Partition function of an Ising antiferromagnet on a Möbius ladder of 5 rungs

Spins σ = ±1 on sites a to j have H = −ΣJσσ′ over 15 bonds.
J = −1: ab, af, aj, cd, ch, de, di, ef, ej, fg, gh, ij
J = −2: bc, bg, hi
Bound ln Z at kT = 1.

Bounds are rounded outwards (lower ones down, upper ones up), and the gaps between them come from the printed numbers.

As a trial state, keep only the tree ab, af, aj, bc, bg, cd, ch, ej, hi. Correlations multiply along it, with t₁ = tanh(1) = 0.7616 and t₂ = tanh(2) = 0.9640, so the other bonds' J⟨σσ⟩ are: de via cbaj, t₁⁴t₂; di via ch, t₁²t₂; ef via ja, t₁³; fg via ab, t₁²t₂; gh via bc, t₁t₂²; ij via hcba, t₁³t₂². Gibbs–Bogoliubov adds (t₁³ + 2t₁²t₂ + t₁t₂² + t₁⁴t₂ + t₁³t₂²)/T to 10 ln 2 + 6 ln cosh(1) + 3 ln cosh(2), so ln Z ≥ 16.511. Retuning the tree's correlations gives 18.702, with ch moving most, to −0.999.

If a random tree contains each bond with probability ρ, then H is the mean of tree models with couplings J/ρ, and convexity bounds ln Z from above. With the two trees
af, bc, bg, cd, ej, fg, gh, hi, ij
ab, aj, bc, bg, ch, de, di, ef, hi
equally likely, ln Z ≤ 10 ln 2 + 9 ln cosh(2) ≤ 18.857. Weighting all spanning trees by Π|J| makes ρ = |J| times the effective resistance: it runs from 1/2 on ch to about 0.76 on hi. The unrounded values give 18.903.

Any n sites can hold Σρ ≤ n − 1, and within that limit the best ρ evens out |J|/ρ. The densest part is the whole graph, with Σ|J| = 18 for nine tree bonds. So ln Z ≤ 10 ln 2 + 9 ln cosh(2) ≤ 18.857, whatever the signs.

Splitting Z by the relative signs of some spins merges them into one, which feels the sum of their fields. Each line bounds one branch's ln Z with its own best ρ, after any constant ΣJσσ′/T among the merged spins.
d = j: field −a − c − 2e − 2i; 9 ln 2 + 8 ln cosh(9/4) ≤ 18.782
d = −j: field a − c; 9 ln 2 + 4 ln cosh(2) + 3 ln cosh(5/3) + ln cosh(1) ≤ 14.998
d = j = b: field −2a − 3c − 2e − 2g − 2i; 8 ln 2 + ln cosh(3) + 3 ln cosh(8/3) + 3 ln cosh(7/3) ≤ 18.7382
d = j = −b: field c − 2e + 2g − 2i; 8 ln 2 + 3 ln cosh(7/3) + 3 ln cosh(2) + ln cosh(1) ≤ 14.9027
d = −j = b: field −3c − 2g; 8 ln 2 + ln cosh(3) + 3 ln cosh(2) + 3 ln cosh(1) ≤ 13.1309
d = −j = −b: field 2a + c + 2g; 8 ln 2 + 4 ln cosh(2) + 2 ln cosh(3/2) + ln cosh(1) ≤ 12.9899
d = j = b = f: field −3a − 3c − 3e − 3g − 2i; 7 ln 2 + 6 ln cosh(3) ≤ 18.7081
d = j = b = −f: field −a − 3c − e − g − 2i; 7 ln 2 + ln cosh(3) + 2 ln cosh(5/2) + ln cosh(2) + 2 ln cosh(1) ≤ 12.9811
d = j = −b = f: field −a + c − 3e + g − 2i; 7 ln 2 + ln cosh(3) + 4 ln cosh(2) + ln cosh(1) ≤ 12.8952
d = j = −b = −f: field a + c − e + 3g − 2i; 7 ln 2 + ln cosh(3) + 2 ln cosh(5/2) + ln cosh(2) + 2 ln cosh(1) ≤ 12.9811
d = −j = b = f: field −a − 3c − e − 3g; 7 ln 2 + 2 ln cosh(3) + 2 ln cosh(2) + 2 ln cosh(1) ≤ 12.9883
d = −j = b = −f: field a − 3c + e − g; 7 ln 2 + ln cosh(3) + ln cosh(2) + 2 ln cosh(3/2) + 2 ln cosh(1) ≤ 11.0649
d = −j = −b = f: field a + c − e + g; 7 ln 2 + ln cosh(2) + 3 ln cosh(4/3) + 2 ln cosh(1) ≤ 9.1667
d = −j = −b = −f: field 3a + c + e + 3g; 7 ln 2 + 2 ln cosh(3) + ln cosh(2) + 2 ln cosh(3/2) + ln cosh(1) ≤ 12.9404
The table sums Z over these branches and those of further splits, giving each its own retuned tree for the lower bound. The spins are picked greedily for the upper bound, in an untimed search. Gaps are relative to ln Z − 10 ln 2, which by enumeration is 11.779.
spins merged | ln Z ≥ | ln Z ≤ | gap | time
dj | 18.708 | 18.805 | 0.82% | 0.09 s
djb | 18.708 | 18.767 | 0.50% | 0.1 s
djbf | 18.709 | 18.725 | 0.14% | 0.2 s
djbfh | 18.710 | 18.711 | 0.0085% | 0.04 s

Of five rings of 4 bonds, none is frustrated. Enumeration gives the levels −18 (×2), −12 (×10), −10 (×22), −8 (×44), … and ln Z = 18.710. Bethe's choice ρ = 1 gives 16.112, which the bounds already show to be too low. At other temperatures, without branching, ln Z is bounded as follows.
T | tree ≥ | exact | reweighted ≤
4 | 7.51 | 7.70 | 8.02
2 | 9.99 | 10.27 | 10.84
1/2 | 36.69 | 36.69 | 36.70
1/4 | 72.69 | 72.69 | 72.70